Is there a gap in a qubit chain with the moves 010 ↔ 110, 011 ↔ 101 and 100 ↔ 111?

Each site of an infinite chain has the states |0⟩, |1⟩, and H = Σhᵢ, where hᵢ acts on 3 consecutive sites as P₁ + P₂ + P₃ + P₄, with orthogonal projectors on
P₁: |010⟩ − 3|110⟩
P₂: 2|011⟩ − |101⟩
P₃: |100⟩ − |111⟩
P₄: |001⟩
Bound Δ, the infimum of the positive spectrum over all finite defects and domain walls between zero-energy states.

All bounds are rounded outwards (lower ones down, upper ones up). The percentage width comes from the printed bounds, as does the percentage after “at least”, which is rounded down.

Up to period 3, the repeating pattern on which no term acts is 0.

Upper bounds. H maps a finite defect in such patterns only to other shapes and positions of it, and any positive level among these is at least Δ (z is the Bloch phase per step, tried at ±1). A search of hundreds of defects for low levels gave this example:
- …000 1 000… reaches more than 1000 shapes. Keeping 3, 10, 40, 200, 1000 of them, always adding the narrowest neighbour (widths up to 3, 5, 7, 9, 11), and minimizing ⟨H²⟩/⟨H⟩, which ignores zero modes, gives Δ ≤ 1.46, 1.37, 1.34, 1.34, 1.34, the last at z = 1.

On 4 sites, h₁+h₂ splits the strings on which it acts into connected classes:
0001: 1
0010 0110 1000 1010 1110: [[11,−3,0,0,0], [−3,17,0,−4,0], [0,0,5,0,−5], [0,−4,0,3,−3], [0,0,−5,−3,14]]/10, characteristic polynomial (x − 1)(1000x⁴ − 4000x³ + 4710x² − 1420x + 81), eigenvalues 0.0742, 0.342, 1, 1.66, …
the 9 strings connected to 0011: eigenvalues 0.0889, 0.205, 0.503, 0.684, …

On 5 sites, h₁+h₂+h₃ has these classes:
00001: 1
the 10 strings connected to 00010: eigenvalues 0.140, 0.390, 0.835, 1.05, …
the 20 strings connected to 00011: eigenvalues 0.195, 0.251, 0.400, 0.761, …

A short certificate, checked exactly, is M = 0.25{h₁,h₂} + 0.4{h₂,h₃} + 0.35{h₃,h₄} + 0.6{h₁,h₃} + 0.4{h₂,h₄} + {h₁,h₄} + ΣᵢΣ_P aᵢ(P) Pᵢ ≥ 0, where h = ΣP:
projector | a₁, a₂, a₃, a₄ | 1 − Σa
P₁ | −0.15, 0.35, 0.5, 0.06 | 0.24
P₂ | 0.02, 0.5, 0.25, −0.01 | 0.24
P₃ | 0.32, 0.2, 0.2, 0.04 | 0.24
P₄ | 0, 0.3, 0.4, 0.06 | 0.24
The anticommutators have total weight 1 at each distance up to 3, as in H², and farther terms commute and have products ≥ 0. So the translates of M add up to at most H² − 0.24H, and Δ ≥ 0.24.

Lower bounds. Let εₘ be the least nonzero level of m consecutive terms with open ends. Terms more than 2 apart commute, so their products are ≥ 0, and ‖h‖ ≤ 1. Squaring the block and adding its translates, as Knabe did, then gives Δ ≥ (mεₘ − 2²)/(m − 2), which no length below makes positive. More flexibly, a semidefinite program makes Σᵢⱼhᵢhⱼ/(m − |i − j|) − γΣhᵢ/m + Y⊗1 − 1⊗Y ≥ 0 on the block, where Y acts on the excited states of m − 1 terms, within each class of strings that they connect. Over all translates Y cancels and only distant products are missing, so H² ≥ γH and Δ ≥ γ.
m | largest matrix | εₘ ≥ | in the class of | unknowns in Y | γ | seconds
3 | 20 | 0.1399 | 00010 | 61 | 0.274 | 0.02
4 | 41 | 0.2244 | 000010 | 266 | 0.545 | 0.05
5 | 84 | 0.2850 | 0000011 | 1093 | 0.737 | 0.5
6 | 169 | 0.2874 | 00000010 | 4474 | 0.909 | 21
7 | 340 | 0.2886 | 000000011 | – | not run | 0.1

What mattered at m = 5. Each version of that inequality is limited by a worst block state (uncertified), whose products at distance 0, 1, … add up to about the best γ, in units of its energy. With Y = 0 it has 52, 23, 22, 2, 1% of its energy on successive terms, whereas Y forces equal shares.
version | % of its energy in the leading parts of h | products by distance | γ
Y = 0 | P₃: 74, P₁: 23, P₂: 2, the rest: 1 | 1.0000, −0.5277, −0.4841, 0.0324, 0.0108 | 0.0313
no products beyond distance 2 | P₂: 52, P₄: 23, P₁: 18, P₃: 7 | 1.000, −0.627, −0.042 | 0.331
full | P₂: 52, P₄: 26, P₁: 17, P₃: 5 | 1.000, −0.637, 0.007, 0.220, 0.148 | 0.737

So 0.909 ≤ Δ ≤ 1.34, a width of 32% of the upper bound. The level ε₇ ≤ 0.2887, with 44, 22, 27, 4, 3, <1, <1% of its energy on successive terms, lies at least 68% below Δ: the ends put it inside the bulk gap.